An electron and a repulsive charge in a disc with a magnetic field: Temple and Lehmann bounds

In effective atomic units, H = ½(−i∇ + A)² + 1/r acts in the 2D continuum region r < 8, with ψ = 0 at r = 8. The vector potential A_φ = 0.05r describes a uniform field B = 0.1. States go as e^(imφ). Enclose E, the lowest level with m = −1. Levels are counted within that sector.

Bounds, including intermediate ones, are rounded outwards (lower ones down, upper ones up). Gaps and percentages come from the printed numbers.

If E < ρ ≤ E₂, the second level, then (H − E)(H − ρ) ≥ 0. That gives Temple's E ≥ ⟨H⟩ − variance/(ρ − ⟨H⟩) whenever ⟨H⟩ < ρ. Here ½(m/r + A_φ)² = 0.5/r² − 0.05 + 0.00125r². Since 1/r − 0.05 + 0.00125r² ≥ 0.153, and the second level without it is at least 0.3845, E₂ ≥ 0.5375. Rounding down, take ρ = 0.53.

Put r = 8x and write the radial function as r f(x). On 0 < x < 1,
  Hf = [−25x f″ − 75f′ + (400 − 160x + 256x³)f]/(3200x).
The measure is x³ dx, and f needs f(1) = 0. The first three basis functions are
  f₁ = 1 − x,  Hf₁ = (19/128)/x − 7/40 + (1/20)x + (2/25)x² − (2/25)x³
  f₂ = x − x²,  Hf₂ = −(3/128)/x + 3/16 − (7/40)x + (1/20)x² + (2/25)x³ − (2/25)x⁴
  f₃ = x² − x³,  Hf₃ = −1/16 + (31/128)x − (7/40)x² + (1/20)x³ + (2/25)x⁴ − (2/25)x⁵
i, j | ⟨fᵢ, fⱼ⟩ | ⟨fᵢ, Hfⱼ⟩ | ⟨Hfᵢ, Hfⱼ⟩
1, 1 | 1/60 | 1549/268800 | ≈0.00226862646
1, 2 | 1/105 | 2497/806400 | ≈0.00104106747
2, 2 | 1/168 | 8171/4032000 | 6219977/7884800000
1, 3 | 1/168 | 3823/2016000 | ≈6.53038906e-4
2, 3 | 1/252 | 10453/7392000 | ≈6.38884474e-4
3, 3 | 1/360 | 10673/9856000 | ≈6.05886101e-4

Alone, f₁ has ⟨H⟩ = 1549/4480 ≈ 0.3458 and variance 0.01657. Subtracting 0.01657/0.1842 ≈ 0.0900 gives E ≥ 0.2558.
The 2×2 secular equation 3456000ε² − 3697080ε + 849449 = 0 has roots 0.33412 and 0.73565 (rounded up), so E ≤ 0.33412. Lehmann's vector, which maximizes the Temple bound, is near
  f = f₁ + f₂ = 1 − x²,
  Hf = (1/8)/x + 1/80 − (1/8)x + (13/100)x² − (2/25)x⁴,
with ⟨H⟩ = 2349/7000 ≈ 0.33557 and variance 0.01074. Subtracting 0.01074/0.1944 ≈ 0.05525 gives E ≥ 0.2803.
The 3×3 secular equation ε³ − 2.390398ε² + 1.641344ε − 0.3165187 ≈ 0 has roots 0.32810, 0.71721 and 1.3451 (rounded up), so E ≤ 0.32810. Lehmann's vector is near
  f = f₁ + 15f₂ − 11f₃ = 1 + 14x − 26x² + 11x³,
  Hf = −(13/64)/x + 133/40 − (3353/640)x + (551/200)x² + (57/100)x³ − (52/25)x⁴ + (22/25)x⁵,
with ⟨H⟩ ≈ 0.329958 and variance 0.0011345. Subtracting 0.0011345/0.20004 ≈ 0.005671 gives E ≥ 0.32428.

More polynomials close the gap, which is given relative to Δ = E₂ − E ≈ 0.338:
functions | Ritz upper | Temple with Ritz's vector | Lehmann lower | gap/Δ | seconds
1 | 0.346 | 0.255 | 0.255 | 0.27 | 0.001
2 | 0.335 | 0.280 | 0.281 | 0.16 | 0.002
3 | 0.3281 | 0.3210 | 0.3246 | 0.010 | 0.004
4 | 0.32760 | 0.32590 | 0.32683 | 0.0023 | 0.004
6 | 0.3275355 | 0.3275197 | 0.3275288 | 2.0e-5 | 0.007
8 | 0.327535173 | 0.327535112 | 0.327535149 | 7.1e-8 | 0.01

The lower bound that each floor gives, with three functions (the last is min Hψ/ψ for a polynomial with one node):
floor | ρ | Lehmann
potential's minimum | 0.5375 | 0.32482
local energy | 0.665 | 0.32670
At ρ = 0.53, raising the lower bound from 0.3246 to 0.327535149 closes 84% of the 3-function gap.

Local-energy bounds on the lowest level at five values of m:
m | lower | upper
1 | 0.42753 | 0.42754
0 | 0.34971 | 0.34972
−1 | 0.32753 | 0.32754
−2 | 0.34812 | 0.34813
−3 | 0.39871 | 0.39872
So E lies below every level of m = 1, 0, −2 and −3.